The lowest band of a two-dimensional electron in a reversing magnetic field

H = −∂²/∂x² + (−i∂/∂y − A(x))² + V(x) acts in the continuum plane. The field B = A′ is −2 for x < 0, −0.5 for 0 < x < 1 and 1 for x > 1, and A(0) = 0. V is 0.5 for 0 < x < 1, and otherwise 0. Enclose E, the bottom of the spectrum.

Bounds are rounded outwards (lower ones down, upper ones up), and the least values of G and the parabolas' minima are rounded down. Gaps come from the printed numbers.

Here A = −2x, −½x and x − 1.5 in turn. For ψ = e^(iky)f(x), the potential for f is (A − k)² + V, with lowest level E(k). The commutator of the two velocities gives H ≥ −B + V ≥ −1. Dropping the field altogether gives 0.

From above, take f = 21 + 8x − 4x² on −1.5 < x < 3.5, and 0 elsewhere.
x | ∫f² | ∫f′² | ∫Af² | ∫A²f²
−1.5 to 0 | 1359/5 | 312 | 4563/20 | 10287/35
0 to 1 | 8423/15 | 64/3 | −8891/60 | 21191/420
1 to 3.5 | 2500/3 | 1000/3 | 1875/8 | 16875/56
The best k is ⟨A⟩ ≈ 0.1886, with energy 0.4000 + 0.3874 − 0.0356 + 0.1685 (the last from V), so E ≤ 0.921.

At k = 0.2, for any continuous F, expanding ∫(f′ + Ff)² ≥ 0 bounds E(k) by the least of G = F′ − F² + (A − 0.2)² + V.
x | F | G | least
below −0.5 | −0.4 + 1.6x | 1.48 + 2.08x + 1.44x² | 0.728
−0.5 to −0.25 | −0.44 + 1.52x | 1.3664 + 2.1376x + 1.6896x² | 0.720
−0.25 to 0 | −0.49 + 1.32x | 1.1199 + 2.0936x + 2.2576x² | 0.737
0 to 0.25 | −0.49 + 0.44x | 0.7399 + 0.6312x + 0.0564x² | 0.739
0.25 to 0.5 | −0.45 + 0.28x | 0.6175 + 0.452x + 0.1716x² | 0.741
0.5 to 0.75 | −0.37 + 0.12x | 0.5231 + 0.2888x + 0.2356x² | 0.726
0.75 to 1 | −0.28 | 0.4616 + 0.2x + 0.25x² | 0.752
1 to 1.25 | −0.84 + 0.56x | 2.7444 − 2.4592x + 0.6864x² | 0.742
1.25 to 1.5 | −1.04 + 0.72x | 2.5284 − 1.9024x + 0.4816x² | 0.758
1.5 to 1.75 | −1.16 + 0.8x | 2.3444 − 1.544x + 0.36x² | 0.744
1.75 to 2 | −1.23 + 0.84x | 2.2171 − 1.3336x + 0.2944x² | 0.727
2 to 2.25 | −1.31 + 0.88x | 2.0539 − 1.0944x + 0.2256x² | 0.733
2.25 to 2.5 | −1.31 + 0.88x | 2.0539 − 1.0944x + 0.2256x² | 0.726
2.5 to 2.75 | −1.31 + 0.88x | 2.0539 − 1.0944x + 0.2256x² | 0.727
2.75 to 3 | −1.31 + 0.88x | 2.0539 − 1.0944x + 0.2256x² | 0.750
above 3 | −1.37 + 0.9x | 1.9131 − 0.934x + 0.19x² | 0.821
So E(0.2) ≥ 0.720, against an uncertified estimate of 0.803.

Outside −4.5 ≤ k ≤ 4, |A − k| ≥ 4 for 0 ≤ x ≤ 1. Any zero of A − k then has 2.5 magnetic lengths of uniform field on each side. Cut out with Neumann ends, that oscillator starts above 0.98|B|, and the potential is higher everywhere else, so E(k) ≥ 0.98. In between, E(k) − k² is a minimum of functions linear in k, so it's concave and lies above its chords. Fine step potentials bound E(k) at each node:
k | E(k) ≥ | parabola below E back to the last node (rounded) | its minimum
−4.5 | 19.670 | – | –
−1 | 1.790 | k² + 0.3914k + 1.1814 | 1.790 at −1
0 | 0.821 | k² + 0.0310k + 0.8210 | 0.820 at −0.02
0.2 | 0.803 | k² − 0.2900k + 0.8210 | 0.799 at 0.15
0.4 | 0.824 | k² − 0.4950k + 0.8620 | 0.800 at 0.25
0.6 | 0.869 | k² − 0.7750k + 0.9740 | 0.824 at 0.4
1 | 0.959 | k² − 1.3750k + 1.3340 | 0.861 at 0.69
1.7 | 0.998 | k² − 2.6443k + 2.6033 | 0.855 at 1.32
2.5 | 0.999 | k² − 4.1988k + 5.2459 | 0.838 at 2.10
3.2 | 0.999 | k² − 5.7000k + 8.9990 | 0.876 at 2.85
4 | 0.999 | k² − 7.2000k + 13.7990 | 0.839 at 3.60
The weakest stretch, 0 to 0.2, gives E ≥ 0.799.

Finite elements at k = 0.182 give E ≤ 0.80295. Adding nodes where the bound is weakest, with each E(k) bounded to five places:
nodes | weakest k | lower | gap/max abs(B) | seconds
2 | 0.85 | −9.0 | 4.9 | 0.9
4 | −0.05 | −0.15 | 0.48 | 1
7 | 0.43 | 0.63 | 0.086 | 2
11 | 0.15 | 0.8001 | 0.0014 | 4
14 | 0.17 | 0.80284 | 5.5e-5 | 5
With 14 nodes, the parabolas stay above the unrounded upper bound outside [0.15, 0.2], so any minimizing k lies there.

At k = 0.182, ⟨x⟩ ≈ 1.26, ⟨(A − k)²⟩ ≈ 0.318 and E″ ≈ 1.0, and the regions hold 0.09043, 0.28212 and 0.62745 of the state (uncertified). The band dips at least 0.197 below the bulk Landau level 1.